A lower bound from overlapping impurity models for a C₁₂H₁₂ hydrocarbon with one hexagon in the Hubbard model

The molecule is C₁₂H₁₂, with the SMILES C=CC(=C)C1=CC(=C)C=CC1=C. Its 12 carbons, numbered in that order, have one π orbital each, and the 12 bonds are 1–2–3–4, 5–6–7–8, 9–10–11–12, 3–5, 5–11 and 7–9. The Hamiltonian is H = −t Σ hᵢⱼ + U Σ nᵢ↑nᵢ↓, where hᵢⱼ = Σσ (c†ᵢσ cⱼσ + h.c.) hops along a bond. Here t = 1 and U = 2, so energies are in units of t.

We bound E₀, the lowest energy of this finite lattice model with 12 π electrons, by writing H as small impurity models plus free electrons.

Bounds are rounded outwards (lower ones down, upper ones up). Gaps and their percentages come from the printed numbers.

The Hückel levels are ±2.317, ±1.766, ±1.444, ±1, ±0.590 and ±0.287, so 12 free electrons close a shell below a gap of 0.574. The best determinant found, which breaks spin symmetry with |n↑ − n↓| up to 0.70, gives −9.031 and a Lanczos vector of spin 0 over 853,776 determinants gives E₀ ≤ −9.878. The difference, 0.847, serves as the correlation energy.

Let P be the spin-summed density matrix of free electrons at a temperature τ. For τ = 0.5, the best of seven tried for single atoms, the chemical potential is 0.00 and the occupations, each rounded from its full value, are 1.98, 1.94, 1.89, 1.76, 1.53, 1.28, 0.72, 0.47, 0.24, 0.11, 0.06 and 0.02. In P, atom i is tied to just one other orbital, its bath fᵢ ∝ Σ Pᵢⱼcⱼ over j ≠ i. Since 2n↑n↓ = (n − 1)² + (n − 1), we take from H, for each atom, the two-orbital piece (nᵢ − 1)² − vΣσ(c†ᵢσfᵢσ + h.c.), with fᵢ normalized. What remains has no interaction, and the lowest energies of all the parts add up to a lower bound, although the fᵢ overlap. A piece's lowest energy is 0.5 − √(0.25 + 4v²). Below, fᵢ is row i of 100P, rounded and without its smallest entries; v is tuned; and the slack is the piece's mean in the trial state less its bound.

atom | fᵢ ∝ | v | energy ≥ | slack
1 | 67c₂ − 12c₄ − 8c₅ | 0.39 | −0.4265 | 0.031
2 | 67c₁ + 47c₃ − 7c₆ − 5c₁₁ | 0.54 | −0.6902 | 0.044
3 | 59c₄ + 47c₂ + 43c₅ − 7c₁₂ − 4c₇ − 4c₁₀ | 0.64 | −0.8742 | 0.073
4 | 59c₃ − 12c₁ − 9c₆ − 7c₁₁ + 3c₉ | 0.27 | −0.2360 | 0.065
5 | 55c₆ + 44c₁₁ + 43c₃ − 14c₉ − 8c₁ − 7c₈ | 0.59 | −0.7816 | 0.082
6 | 55c₅ + 50c₇ − 15c₁₀ − 9c₄ − 7c₂ − 7c₁₂ | 0.48 | −0.5825 | 0.081
7 | 57c₈ + 50c₆ + 48c₉ − 12c₁₁ − 4c₃ | 0.7 | −0.9867 | 0.066
8 | 57c₇ − 9c₁₀ − 7c₅ + 4c₁₂ | 0.27 | −0.2360 | 0.092
9 | 60c₁₀ + 48c₇ − 14c₅ − 9c₁₂ + 3c₄ | 0.43 | −0.4948 | 0.065
10 | 60c₉ + 49c₁₁ − 15c₆ − 9c₈ − 4c₃ | 0.51 | −0.6360 | 0.062
11 | 58c₁₂ + 49c₁₀ + 44c₅ − 12c₇ − 7c₄ − 5c₂ | 0.61 | −0.8185 | 0.064
12 | 58c₁₁ − 9c₉ − 7c₃ − 7c₆ + 4c₈ | 0.31 | −0.2965 | 0.086

The 12 pieces add up to at least −7.0595. H's one-body matrix less theirs has eigenvalues e = ±1.025, ±0.535, ±0.297, ±0.062, ±0.002 and ±0.00003, and the remainder is Σ e(n − 1) over those orbitals. With 12 electrons Σ e(n − 1) is at least −3.843, so E₀ ≥ −3.843 − 7.0595 = −10.9025. The 12 pieces' slacks add up to 0.811, which is 79% of the 1.0245 between this and the upper bound. The pieces take so much hopping that the gap at the Fermi level shrinks from 0.574 to almost nothing in the remainder.

With P unrounded, τ sets how far the baths reach. A piece can also be a bond with its baths (orthogonalized to it and each other), any one-body terms and tuned shares of U. Each bound is found and verified in about 0.2 s for atoms and 1.1 s for bonds, and gaps are shares of the correlation energy.

τ | neighbours' share of Σ Pᵢⱼ², i ≠ j | E₀ ≥ from 12 atoms | gap | E₀ ≥ from 12 bonds | gap
0.1 | 85% | −11.240 | 161% | −10.182 | 36%
0.2 | 90% | −11.011 | 134% | −10.203 | 38%
0.3 | 93% | −10.899 | 121% | −10.199 | 38%
0.5 | 96% | −10.885 | 119% | −10.166 | 34%
0.7 | 98% | −10.987 | 131% | −10.147 | 32%
1 | 99% | −11.162 | 152% | −10.158 | 33%
2 | 99.9% | −11.416 | 182% | −10.248 | 44%

Without baths, the bounds and gaps are −14.807 (582%) for atoms, −12.942 (362%) for bonds, −11.479 (189%) for triples and −10.448 (67%) for connected sets of four. At best, −10.147 ≤ E₀ ≤ −9.878. At other U, the best of those temperatures give:

U | best determinant | E₀ ≤ | τ | E₀ ≥ from atoms | gap | τ | E₀ ≥ from bonds | gap
0.5 | −13.306 | −13.375 | 0.1 | −13.527 | 220% | 0.1 | −13.406 | 45%
1 | −11.806 | −12.080 | 0.2 | −12.506 | 155% | 0.1 | −12.175 | 35%
4 | −5.534 | −6.802 | 1 | −8.430 | 128% | 1 | −7.243 | 35%
8 | −2.938 | −3.891 | 2 | −5.407 | 159% | 2 | −4.270 | 40%